Bounds on the spin states of a tetrahedral d⁴ complex

The cluster has eight orbitals and 10 electrons, with model parameters in eV:
- ion A: orbitals xz, yz, xy, z² and x²−y² at ε = −10.4, with xz, yz and xy raised by 1; U = 6, J = 0.8
- ligand L: orbitals xz, yz and xy at ε = 0; no interaction
Each atom has Σ εᵢnᵢ + U Σ nᵢ↑nᵢ↓, plus Kanamori's (U − 5J/2)nᵢnⱼ − 2J Sᵢ·Sⱼ + J(c†ᵢ↑c†ᵢ↓cⱼ↓cⱼ↑ + h.c.) for each pair of its orbitals. The hopping −t Σσ (c†ᵢσ cⱼσ + h.c.) has t = 0.8 for A(xz)–L(xz), A(yz)–L(yz) and A(xy)–L(xy). Ligand orbitals are named after the d orbitals whose symmetry they share.

E(S) is this finite model's lowest energy with total spin S, measured from −18 eV, the rounded minimum without hopping. Which spin is lowest, and how much of the Hilbert space does a proof need?

Bounds are rounded outwards (lower ones down, upper ones up, after a tiny safety margin that can shift even round values). Differences and percentages come from the printed numbers, and those marked ≤ are rounded up.

Write n(s) for an atom with n electrons and spin s. The atomic multiplets used below are
- A: 4(2) at −18; 4(1) at −15.4 and −13.8; 4(0) at −14.460 and −12.281; 5(5/2) at −13; 5(3/2) at −9.481, −9, −7.4 and −6.919; 5(1/2) at −7.685, −7.081 and −5.287; 6(1) at 2.8
- L: 0 for any filling

Sort the states of spin S into classes by the multiplet on each atom. If a state's parts have lengths xₖ, then ⟨H⟩ ≥ Σ fₖxₖ² − 2Σ τₖₗxₖxₗ, where fₖ is class k's atomic energy and τₖₗ, for l < k, is the norm of the hopping between two classes. So this comparison matrix's lowest eigenvalue bounds E(S) from below. H also conserves the parity of the electron count in each of {A(xz), L(xz)}, {A(yz), L(yz)}, {A(xy), L(xy)}, A(z²) and A(x²−y²), so each parity sector can have its own matrix, and E(S) is at least the least of their bounds. Numerically a lowest state lies in (even, even, even, even, even) for S = 0, (odd, even, even, odd, even) for S = 1 and (even, odd, odd, odd, odd) for S = 2. There the matrix has 34 classes for S = 0, 29 classes for S = 1 and 12 classes for S = 2, of which the table lists the main ones.

class | A L | f | τ to earlier rows, S = 0 | τ to earlier rows, S = 1 | τ to earlier rows, S = 2 | x² at the bound, S = 2 | true weight
1 | 4(2) 6(0) | 0 | no such state | no such state | – | 0.952 | 0.954
2 | 4(1) 6(0) | 2.6 | no such state | – | no such state | – | –
3 | 4(0) 6(0) | 3.54 | – | no such state | no such state | – | –
4 | 4(1) 6(0) | 4.2 | no such state | – | no such state | – | –
5 | 5(5/2) 5(1/2) | 5 | no such state | no such state | 0.876 to 1 | 0.028 | 0.027
6 | 4(0) 6(0) | 5.719 | – | no such state | no such state | – | –
7 | 5(3/2) 5(1/2) | 8.519 | no such state | 1.26 to 2, 0.306 to 4 | no such state | – | –
8 | 5(3/2) 5(1/2) | 9 | no such state | no such state | 1.07 to 1 | 0.014 | 0.013
9 | 5(1/2) 5(1/2) | 10.315 | 1.89 to 3, 0.345 to 6 | no such state | no such state | – | –
10 | 5(3/2) 5(1/2) | 10.6 | no such state | no such state | 0.800 to 1 | 0.005 | 0.006
11 | 5(1/2) 5(1/2) | 10.919 | no such state | 1.09 to 2, 0.342 to 4 | no such state | – | –
12 | 5(3/2) 5(1/2) | 11.081 | no such state | 0.117 to 2, 0.872 to 4 | no such state | – | –
13 | 5(1/2) 5(1/2) | 12.713 | no such state | 0.486 to 2 | no such state | – | –
14 | 6(1) 4(1) | 20.8 | 1.86 to 9 | no such state | no such state | – | –
the rest | … | … | … | … | … | 0.0006 | 0.0004

With their entries unrounded, the whole matrices' lowest eigenvalues are at least 3.0195, 2.1538 and −0.3377. Next, keep all states below a cut in f. Alone they give an upper bound. Keeping their coupling to the rest, whose own block is replaced by floors from its comparison matrix, gives a lower bound. For S = 2 the cuts keep 3, 5, 8, 50 and 80 of 420 states. The last row is a verified diagonalization, and the others took 14 s in all.

method | E(0) | E(1) | E(2)
classes by charge alone | ≥ 2.988 | ≥ 2.077 | ≥ −0.486
classes by multiplet | ≥ 3.019 | ≥ 2.147 | ≥ −0.340
classes by multiplet and parity | ≥ 3.019 | ≥ 2.153 | ≥ −0.338
cut at 1 eV | ≥ 3.019 | ≥ 2.153 | [−0.338, 0.001]
cut at 3 eV | ≥ 3.019 | [2.153, 2.601] | [−0.338, 0.001]
cut at 6 eV | [3.019, 3.541] | [2.153, 2.601] | [−0.338, −0.149]
cut at 10 eV | [3.019, 3.541] | [2.153, 2.342] | [−0.338, −0.270]
cut at 16 eV | [3.019, 3.047] | [2.165, 2.185] | [−0.336, −0.326]
all states | [3.0247, 3.0248] | [2.1701, 2.1702] | [−0.3343, −0.3342]

For S = 2 the multiplet bound in the sector shown misses the last row's upper end by 0.0035 eV, or 1.0% of |E(2)|, which measures the gain from hopping. Making the true state's couplings between classes all negative changes nothing, so the slack comes from its parts not attaining the norms and floors. The ground state is a quintet, as the same diagonalization puts the spins not shown at or above 4.91 eV, and the triplet is 2504.3 to 2504.5 meV higher. Given its upper bound, the rows down to classes by charge alone already exclude the other spins shown.

With every hopping scaled, the bound by multiplet and parity and a Lanczos vector give these brackets.

factor | E(0) | E(1) | E(2) | width/|E(2)|
0.25 | [3.50736, 3.50739] | [2.57247, 2.57254] | [−0.02136, −0.02134] | ≤0.10%
0.5 | [3.40874, 3.40910] | [2.4895, 2.4907] | [−0.08522, −0.08498] | 0.28%
1.5 | [2.385, 2.412] | [1.583, 1.658] | [−0.749, −0.733] | 2.2%
2 | [1.515, 1.601] | [0.773, 0.979] | [−1.308, −1.262] | 3.6%